The mixture A₅B₄C₂ in a two-dimensional trap, with Gaussian forces

Five bosons A of mass 1, four bosons B of mass 4 and two bosons C of mass 1 move in ℝ², each with p²/2m + ½mx² (ħ = ω = 1). A pair at distance r has V = −0.5 exp(−r²) for AA, V = 0.5 exp(−r²) for AB, V = exp(−r²) for AC, V = 0.5 exp(−r²) for BB, V = −1.5 exp(−r²) for BC and V = −0.5 exp(−r²) for CC. E is the ground-state energy.

Bounds, including those on the pairs' levels, are rounded outwards (lower ones down, upper ones up). The gap and percentages come from the printed numbers.

The total mass is 5 + 16 + 2 = 23. Post's identity makes H − 1 a sum of pair terms ½wp² + ½kr² + V, with k = mm′/23 and w = (m + m′)²/(23mm′). Bazley's projection certifies their levels.
pair | number | k | w | √(wk) | first order | level ≥
AA | 10 | 1/23 | 4/23 | 0.08696 | 0.0870 − 0.1667 | −0.1583
AB | 20 | 4/23 | 25/92 | 0.2174 | 0.2174 + 0.2222 | 0.3960
AC | 10 | 1/23 | 4/23 | 0.08696 | 0.0870 + 0.3333 | 0.2096
BB | 6 | 16/23 | 4/23 | 0.3478 | 0.3478 + 0.3333 | 0.6592
BC | 8 | 4/23 | 25/92 | 0.2174 | 0.2174 − 0.6667 | −0.7008
CC | 1 | 1/23 | 4/23 | 0.08696 | 0.0870 − 0.1667 | −0.1583
So E ≥ 1 − 10 × 0.1583 + 20 × 0.3960 + 10 × 0.2096 + 6 × 0.6592 − 8 × 0.7008 − 0.1583 = 7.6235.

The internal kinetic energy of A₅, B₄ and C₂ can be reshared, since any normalized mix of pᵢ − P/N, pⱼ − P′/N′ and two species' relative momentum is conjugate to r, with P and P′ their total momenta. A share s from N bosons of total mass M gives like pairs w = 4s/M, and n unlike pairs √w = Σ√(s(N − 1)²/Mn) + √((M + M′)²/23MM′n). A gives 0.686 (was 5/23) to AA, 0.229 (was 16/23) to AB and 0.085 (was 2/23) to AC; B gives 0.088 (was 5/23) to AB, 0.251 (was 16/23) to BB and 0.661 (was 2/23) to BC; C gives 0.042 (was 5/23) to AC, 0.849 (was 16/23) to BC and 0.109 (was 2/23) to CC (1.2 s to optimize).
pair | w, rounded down | √(wk) | first order | level ≥
AA | 0.686 × 4/5 ≥ 0.54880 | 0.1545 | 0.1545 − 0.1098 | 0.0054
AB | [√(0.229 × 4/25) + √(0.088 × 9/320) + √(441/36800)]² ≥ 0.12294 | 0.1462 | 0.1462 + 0.2716 | 0.3495
AC | [√(0.085 × 8/25) + √(0.042 × 1/20) + √(49/2300)]² ≥ 0.12724 | 0.07438 | 0.0744 + 0.3689 | 0.1962
BB | 0.251 × 1/4 ≥ 0.062750 | 0.2089 | 0.2089 + 0.3845 | 0.5675
BC | [√(0.661 × 9/128) + √(0.849 × 1/16) + √(81/1472)]² ≥ 0.46310 | 0.2838 | 0.2838 − 0.5699 | −0.5071
CC | 0.109 × 2 ≥ 0.21800 | 0.09736 | 0.0974 − 0.1544 | −0.1282
Now E ≥ 1 + 10 × 0.0054 + 20 × 0.3495 + 10 × 0.1962 + 6 × 0.5675 − 8 × 0.5071 − 0.1282 = 9.2260.

From above take exp(−½Σar²), with a = 0.13 for AA, 0.067 for AB, −0.034 for AC, 0.63 for BB, 0.53 for BC and 0.15 for CC. A pair has ⟨r²⟩ = R and ⟨exp(−r²)⟩ = (1 + R)^(−1), where R is its resistance in a network of conductances a. Modes within A have stiffness 5 × 0.13 + 4 × 0.067 − 2 × 0.034 = 0.85, within B have stiffness 5 × 0.067 + 4 × 0.63 + 2 × 0.53 = 3.915 and within C have stiffness −5 × 0.034 + 4 × 0.53 + 2 × 0.15 = 2.25. Energies are rounded up.
pair | R | (1/2)a(1/m + 1/m′) | (1/2)kR | ⟨V⟩ | all such pairs
AA | 2/0.85 ≈ 2.353 | 0.1300 | 0.0512 | −0.1491 | 0.3210
AB | (4/5)/0.85 + (3/4)/3.915 + 1/0.9704 ≈ 2.1633 | 0.0419 | 0.1882 | 0.1581 | 7.7640
AC | (4/5)/0.85 + (1/2)/2.25 + 1/0.6782 ≈ 2.638 | −0.0340 | 0.0574 | 0.2749 | 2.9830
BB | 2/3.915 ≈ 0.51086 | 0.1575 | 0.1777 | 0.3310 | 3.9972
BC | (3/4)/3.915 + (1/2)/2.25 + 1/3.7844 ≈ 0.6780 | 0.3313 | 0.0590 | −0.8939 | −4.0288
CC | 2/2.25 ≈ 0.8889 | 0.1500 | 0.0194 | −0.2647 | −0.0953
With the centre of mass, E ≤ 11.9411.

So 9.2260 ≤ E ≤ 11.9411. The gap 2.7151 is 16% of the trial state's Σ|⟨V⟩| = 16.8, and resharing closed 37% of Post's. Gaussians of the unrounded widths overshoot the reshared levels by totals of 0.1332 for AA, 0.5043 for AB, 1.6022 for AC, 0.0157 for BB, 0.1096 for BC and 0.0055 for CC, leaving 0.3446 for the trial state's extra kinetic energy and rounding. Whether E is above the free 11 stays open.

Changing only AB gives:
V for AB | A's share to AB | Post | reshared | upper
−0.5 exp(−r²) | 0.58 | −1.135 | −0.122 | 3.612
0.25 exp(−r²) | 0.255 | 6.055 | 7.548 | 10.244
exp(−r²) | 0.311 | 9.689 | 11.135 | 14.796